Second-order bounds on the dipole moment μ_z of the thymine radical cation

The thymine radical cation, C₅H₆N₂O₂⁺, has the SMILES Cc1c[nH]c(=O)[nH]c1=O when neutral, whose order numbers its heavy atoms. Its heavy atoms are held planar, with these (x, y, z) in Å and their images under x → −x: C1 (0, 0.25, −2.22), C2 (0, 0.12, −0.75), C3 (0, 1.23, 0.12), N4 (0, 1.06, 1.44), C5 (0, −0.22, 2.12), O6 (0, −0.25, 3.32), N7 (0, −1.29, 1.25), C8 (0, −1.25, −0.15), O9 (0, −2.25, −0.82), H on C1 (0.87, −0.28, −2.64), H on C1 (0, 1.28, −2.55). The other hydrogens lie on the outer bisectors, with C–H = 1.09 Å and N–H = 1.01 Å. π means odd in x. Ĥ is the Coulomb Hamiltonian of 9 of its 11 valence π electrons (56 electrons in all are frozen) in 8 orbitals: π₂² π₃² π₄² π₅² π₆¹ of Hartree–Fock (ROHF) in 6-31G, and the lowest 3 of the 4 virtual π combinations closest to the STO-3G space. Its rounded integrals define a finite-basis problem, not the continuum one. Energies are in Eh, with totals counted from E(ROHF) = −450.998 Eh. The spin-averaged Fock levels are π₂ −0.781 (20% each on C8 and O9), π₃ −0.763 (25% on C1), π₄ −0.715 (24% on O6), π₅ −0.613 (47% on N7), π₆ −0.421 (57% on C2), π₇ −0.044 (46% on C3), π₈ 0.017 (39% on C5) and π₉ 0.142 (27% on C8). Percentages are uncertified weights of orbitals on atoms and, below, of vectors in excitations i → a of the ROHF determinant (only the largest are listed).

ψ is the lowest of 2352 ²A″ states (in Cs), and A is the dipole moment μ_z, Σqz over all charges q, about the centre of nuclear charge (in D). Operators are projected on these states. Enclose ⟨A⟩ in ψ with a width quadratic in the error of the trial states φ: configuration interaction truncated by excitation rank. A sharp floor under the second level may be used. Bounds are rounded outwards. Widths are taken from the printed bounds; other table entries, intermediate steps and diagnostics use unrounded values.

As exceptions, shares of the width and ratios quoted in the text come from the printed numbers. The bound s on the sine of φ's angle to ψ is rounded up.

The one-electron matrix of A has the rounded eigenvalues −12.9, −7, −4.4, 0.7, 2.4, 5.5, 5.9, 13.5, and the frozen electrons add −13.4. Filling the unrounded ones from either end with 5 up spins and 4 down spins gives A₋ = −59 ≤ A ≤ A₊ = 42. The second ²A″ level (70% π₅ → π₆), rounded down, is β = 0.052. A verified Cholesky factorization of Ĥ − β plus a rank-one term proves that only ψ lies below it (this step needs the whole matrix, and is not timed below). Let E and a be the means in φ, r = (Ĥ − E)φ, σ = ‖r‖ and f = (A − a)φ. By Temple and Eckart, the sine of φ's angle to ψ is at most s = σ/√(σ² + (β − E)²).

For x ⊥ φ, subtracting [Ĥ, |x⟩⟨φ| − |φ⟩⟨x|] from A leaves ⟨A⟩ unchanged since ψ is an eigenstate (the hypervirial theorem). In φ, the mean becomes a′ = a − 2⟨r, x⟩ and the spread ρ = ‖f − Kx‖, where K is Ĥ − E projected off φ. Splitting ψ along and across φ then puts ⟨A⟩ between a′ ∓ 2sρ + s²(A∓ − a′ ∓ 2σ‖x‖), and solving Kx ≈ f removes the term linear in s.

CISDTQ5 has E = −0.0611 and σ = 0.005137, so s = 0.005137/√(0.005137² + 0.1131²) ≈ 0.0454. It has a = −2.236, ‖f‖ = 7.258 and ⟨r, f⟩ = −2.06×10⁻⁵. On f, K has mean 0.35763 and root mean square 0.38704, so the best multiple is x = (0.35763/0.38704²) f = 2.39 f, with ρ = 7.258×√(1 − (0.35763/0.38704)²) ≈ 2.78. With x minimizing ρ among m vectors f, Kf, …:
m | ms | ρ | ‖x‖ | a′ | 2sρ | lower | upper
0 | – | 7.26 | 0 | −2.236 | 0.659 | −3.1 | −1.4
1 | 16 | 2.78 | 17.3 | −2.236 | 0.252 | −2.61 | −1.89
2 | 29 | 1.66 | 20.7 | −2.235 | 0.151 | −2.51 | −1.99
4 | 45 | 0.838 | 23.5 | −2.236 | 0.0760 | −2.43 | −2.06
8 | 69 | 0.252 | 25.3 | −2.235 | 0.0229 | −2.38 | −2.12
16 | 110 | 0.0202 | 25.8 | −2.236 | 0.00183 | −2.36 | −2.14
32 | 180 | 9.42×10⁻⁶ | 25.8 | −2.236 | 8.55×10⁻⁷ | −2.36 | −2.14

At m = 16 the bounds are −2.236 − 0.00183 − 0.00206×(56.8 + 0.26) and −2.236 + 0.00183 + 0.00206×(44.2 + 0.26). The two terms in ρ are then 1.7% of the width, against 78% at m = 0. The last x is 30% π₄ → π₆, 16% π₅ → π₆ and 14% π₅ → π₈, and its largest contributions to a′ − a are 5.6×10⁻⁵ (π₂ π₃ π₄² π₅² → π₇² π₈² π₉²), 4.7×10⁻⁵ (π₂² π₄² π₅² → π₆ π₇² π₈² π₉) and 4.6×10⁻⁵ (π₂² π₄² π₅² → π₇² π₈² π₉²).

Diagonalization gives −2.2355, from which these errors are counted. Each row uses the first m within 15% of its best width, and the last column divides its width by 0.585, the distance from ROHF's −2.821 to the uncertified true −2.236 (A₋ or A₊ marks a bound no better than that):
φ | dimension | σ | s | error of a | of the last a′ | width at m = 0 | m used | lower | upper | relative width
ROHF | 1 | 0.226 | 0.975 | −0.59 | 0.091 | 100 | 0 | A₋ | A₊ | 170
CIS | 32 | 0.222 | 0.970 | −0.45 | 0.095 | 100 | 0 | A₋ | A₊ | 170
CISD | 278 | 0.0676 | 0.525 | −0.14 | −0.0075 | 44 | 2 | −21 | 13 | 58
CISDT | 984 | 0.0556 | 0.447 | −0.040 | −0.0026 | 35 | 4 | −15 | 9 | 41
CISDTQ | 1835 | 0.00997 | 0.0878 | −0.0041 | −9.2×10⁻⁵ | 3.4 | 8 | −2.73 | −1.84 | 1.5
CISDTQ5 | 2264 | 0.00514 | 0.0454 | −0.00046 | −2.0×10⁻⁵ | 1.7 | 16 | −2.36 | −2.14 | 0.38
CISDTQ56 | 2348 | 0.000380 | 0.00337 | −7.3×10⁻⁶ | <10⁻⁸ | 0.099 | 32 | −2.2362 | −2.2350 | 0.0021

For ROHF and CIS the commutator gains less than 15%. From CIS to CISDTQ56, s falls 290-fold, the plain width 1000-fold and the corrected one 84000-fold. The ROHF value, −2.82063, is first excluded by CISDTQ, and CISDTQ56 proves that correlation in this space raises ⟨A⟩ by 0.5844 to 0.5857 D. ⟨A⟩ is negative, as CISDTQ is the first to prove. Of the uncertified shift, 0.585, changes of occupation (chiefly π₄ −0.043, π₅ −0.059, π₇ +0.042, π₈ +0.061 and π₉ +0.034) supply −0.101. The other 0.686 is off-diagonal, A_pq times the density matrix, with its largest terms from π₄–π₆ (2×3.17×0.0814 ≈ 0.52), π₂–π₄ (2×4.02×0.0217 ≈ 0.17) and π₃–π₄ (2×6.91×0.00888 ≈ 0.12).